Delsarte–Yudin bounds for 87 particles on the sphere S² with the long-range repulsion −r^(3/2)

N = 87 classical particles lie on the unit sphere in ℝ³, and r is the chord between two. The energy E sums −r^(3/2) over all 3741 pairs, and E₀ is its minimum.

Bounds are rounded outwards (lower ones down, upper ones up). Gaps come from the printed bounds, and shares of the gap are rounded so that they add up.

With t = x·y = 1 − r²/2, a pair has f(t) = −(2 − 2t)^(3/4). The zonal polynomials of S² are P₁ = t, P₂ = (3t² − 1)/2, P₃ = (5t³ − 3t)/2, P₄ = (35t⁴ − 30t² + 3)/8, P₅ = (63t⁵ − 70t³ + 15t)/8, P₆ = (231t⁶ − 315t⁴ + 105t² − 5)/16, … By the addition theorem, each structure factor S_k = 1 + (2/87) Σ_pairs P_k(t) is a sum of squares. For h = Σ c_k P_k,
E = 3784.5 c₀ − 43.5 h(1) + Σ_pairs (f − h) + 43.5 Σ_(k≥1) c_k S_k,
so E₀ ≥ 3784.5 c₀ − 43.5 h(1) if h ≤ f and c₁, c₂, … ≥ 0.

Where should h touch f? The uniform moments are ⟨t^j⟩ = 0, 1/3, 0, 1/5, 0, 1/7, 0, 1/9, 0, … If S₁ to S_m vanished, a particle's 86 partners would have Σ t^j = 87⟨t^j⟩ − 1 = −1, 28, −1, 82/5, −1, 80/7, −1, 26/3, −1, … up to j = m. Rule m, the Gauss or Radau quadrature for these sums, puts w partners at each root t of a polynomial. As f's derivatives are nonnegative, its Hermite interpolant there is an h ≤ f. Each has c_k ≥ 0, and proves E₀ ≥ 43.5 Σ w f. The last column is the rule's own 1 + Σ w P_(m+1)(t), which no real configuration can make negative. The table skips some m, and its entries are calculated from the unrounded t and w.
m | polynomial | t (w) | f(t) | lower bound | S_(m+1)
1 | 86t + 1 | −0.012 (86) | −1.696 | −6347 | −42
2 | (t + 1)(85t − 27) | −1 (21.49), 0.318 (64.51) | −2.828, −1.263 | −6187.4 | −46
3 | 83t² + 2t − 27 | −0.583 (42.97), 0.558 (43.03) | −2.373, −0.9110 | −6140.6 | −32
4 | (t + 1)(135t² − 50t − 27) | −1 (9.54), −0.299 (44.03), 0.669 (32.43) | −2.828, −2.046, −0.7335 | −6127.9 | −34
5 | 130t³ + 5t² − 76t − 1 | −0.778 (23.85), −0.013 (38.17), 0.752 (23.99) | −2.589, −1.698, −0.5906 | −6121.60 | −26
7 | 2485t⁴ + 140t³ − 2070t² − 60t + 201 | −0.863 (14.91), −0.350 (27.95), 0.320 (27.98), 0.836 (15.16) | −2.682, −2.106, −1.259, −0.4332 | −6117.59 | −22
11 | 3927t⁶ + 462t⁵ − 5145t⁴ − 420t³ + 1645t² + 70t − 75 | −0.934 (7.29), −0.669 (15.35), −0.255 (19.92), 0.212 (19.95), 0.627 (15.5), 0.901 (8) | −2.758, −2.469, −1.994, −1.406, −0.8022, −0.2976 | −6116.064 | −16
15 | degree 8 | −0.963 (4.12), −0.810 (9.07), …, 0.451 (13.51), 0.727 (10.31), 0.916 (6.04) | −2.789, −2.624, …, −1.073, −0.6352, −0.2613 | −6115.9197 | −4.8
16 | degree 9 | −1 (0.92), −0.923 (5.55), …, 0.464 (12.95), 0.731 (10.05), 0.917 (5.99) | −2.828, −2.747, …, −1.054, −0.6288, −0.2604 | −6115.9179 | 3.8
At m = 17, the rule has a root outside (−1, 1). Rule 16 has S₁₈ = 19, S₁₉ = −4.6, S₂₀ = −5.2, S₂₁ = 0.95, S₂₂ = −0.52.

For an explicit h of degree 5, round the nodes to −0.8, −0.8, 0, 0, 0.8, 0.8 (doubled where h is tangent). Calculated unrounded and shown to 5 decimals, f's divided differences are
order 0: −2.61353, −2.61353, −1.68179, −1.68179, −0.50297, −0.50297
order 1: 1.08897, 1.16467, 1.26134, 1.47352, 1.88615
order 2: 0.09462, 0.12085, 0.26522, 0.51578
order 3: 0.03278, 0.09024, 0.3132
order 4: 0.03591, 0.13935
order 5: 0.06465
h = −2.61353 + 1.08897(t + 0.8) + 0.09462(t + 0.8)² + 0.03278(t + 0.8)²t + 0.03591(t + 0.8)²t² + 0.06465(t + 0.8)²t²(t − 0.8)
= −1.68179 + 1.26134t + 0.13695t² + 0.04886t³ + 0.08763t⁴ + 0.06465t⁵
= −1.61862 + 1.31837 P₁ + 0.14138 P₂ + 0.04828 P₃ + 0.02003 P₄ + 0.00821 P₅.
Here f − h = (t + 0.8)²t²(t − 0.8)² f⁽⁶⁾(ξ)/720 ≥ 0, h(1) = −0.0824 and E₀ ≥ −6122.1.

Rule 16 violates S₁₉ ≥ 0. Linear programs go further, with h ≤ f proved in interval arithmetic.
degree | k > 16 held at S_k ≈ 0 | nearest shells t (w) with w ≥ 0.01, uncertified | lower bound | next S_k ≤ −0.002 (k ≤ 42) | seconds
19 | 19 | 0.465 (12.91), 0.731 (10.04), 0.917 (5.98) | −6115.9178 | S₂₀ = −9.8 | 0.05
20 | 19, 20 | 0.468 (12.69), 0.732 (9.98), 0.917 (5.97) | −6115.9175 | S₂₁ = −9.4 | 0.05
21 | 19, 20, 21 | 0.475 (12.2), 0.733 (9.88), 0.917 (5.96) | −6115.9172 | S₂₂ = −10 | 0.06
22 | 19, 20, 21, 22 | 0.489 (10.82), 0.734 (9.72), 0.917 (5.95) | −6115.9168 | S₂₃ = −10 | 0.06
42 | 19, 20, 21, 22, 23, 24, 25, 26, 27, 28, 29, 33, 34, 38, 39, 40, 41, 42 | 0.686 (5.47), 0.761 (5.38), 0.918 (5.83) | −6115.91507 | – | 0.1

The best of 778 numerical descents has, numerically, the point group C2, 44 kinds of site and the Delaunay coordinations 5 (×12), 6 (×75), with t from −0.994 to 0.931. Its verified energy gives −6115.91507 ≤ E₀ ≤ −6115.90672. Random positions average −6046.37, so the correlation energy (the amount that the upper bound saves) is 69.54. Relative to the correlation energy, the gap is 332% at degree 1, 103% at 2, 36% at 3, 17% at 4, 8.2% at 5, 2.4% at 7, 0.23% at 11, 0.019% at 15, 0.016% at 16, 0.016% at 19, 0.016% at 20, 0.015% at 21, 0.014% at 22 and 0.012% at 42.

Of the remaining gap of 0.00835, Σ (f − h) supplies 32.1% (all shares are uncertified, and from unrounded values). Here the trial's pairs are assigned to the relaxed optimum's nearest shell in t, for the first 7 of 18:
r | partners, relaxed | partners, trial | share of gap
0.406 | 5.83 | 5.91 | 30.0%
0.691 | 5.38 | 5.4 | 1.7%
0.793 | 5.47 | 5.63 | 0.2%
1.025 | 9.18 | 8.11 | under 0.1%
1.121 | 3.08 | 3.56 | under 0.1%
1.172 | 2.30 | 3.33 | under 0.1%
1.315 | 8.82 | 6.8 | under 0.1%
The S_k supply 67.9%, with 25.1% from those that the next table leaves out. Forbidding P_k at degree 42 adds the last column to the relative gap. A 0 means zero within the solvers' tolerance.
k | c_k | relaxed S_k | trial S_k | share of gap | loss
1 | 1.32 | 0 | 0 | 0% | 4400%
2 | 0.146 | 0 | 2.4×10⁻⁸ | under 0.1% | 264%
12 | 0.000523 | 0 | 0.016 | 4.4% | 0.17%
13 | 0.000284 | 0 | 0.095 | 14.1% | 0.088%
14 | 0.000136 | 0 | 0.055 | 3.9% | 0.039%
15 | 5.40×10⁻⁵ | 0 | 0.10 | 3.0% | 0.012%
16 | 1.32×10⁻⁵ | 0 | 2.1 | 14.1% | 2.0×10⁻⁵%
17 | 0 | 11 | 8.5 | 0% | 0
18 | 0 | 3.9 | 1.9 | 0% | 0
19 | 7.13×10⁻⁶ | 0 | 0.89 | 3.3% | 0.0017%

No slack term can exceed the gap, so a ground state has every r ≥ 0.15 (by interval bounds on the last f − h; the trial's least is 0.370) and S₁ ≤ 0.00835/(43.5c₁) ≤ 0.00015, or |Σx| ≤ 0.12.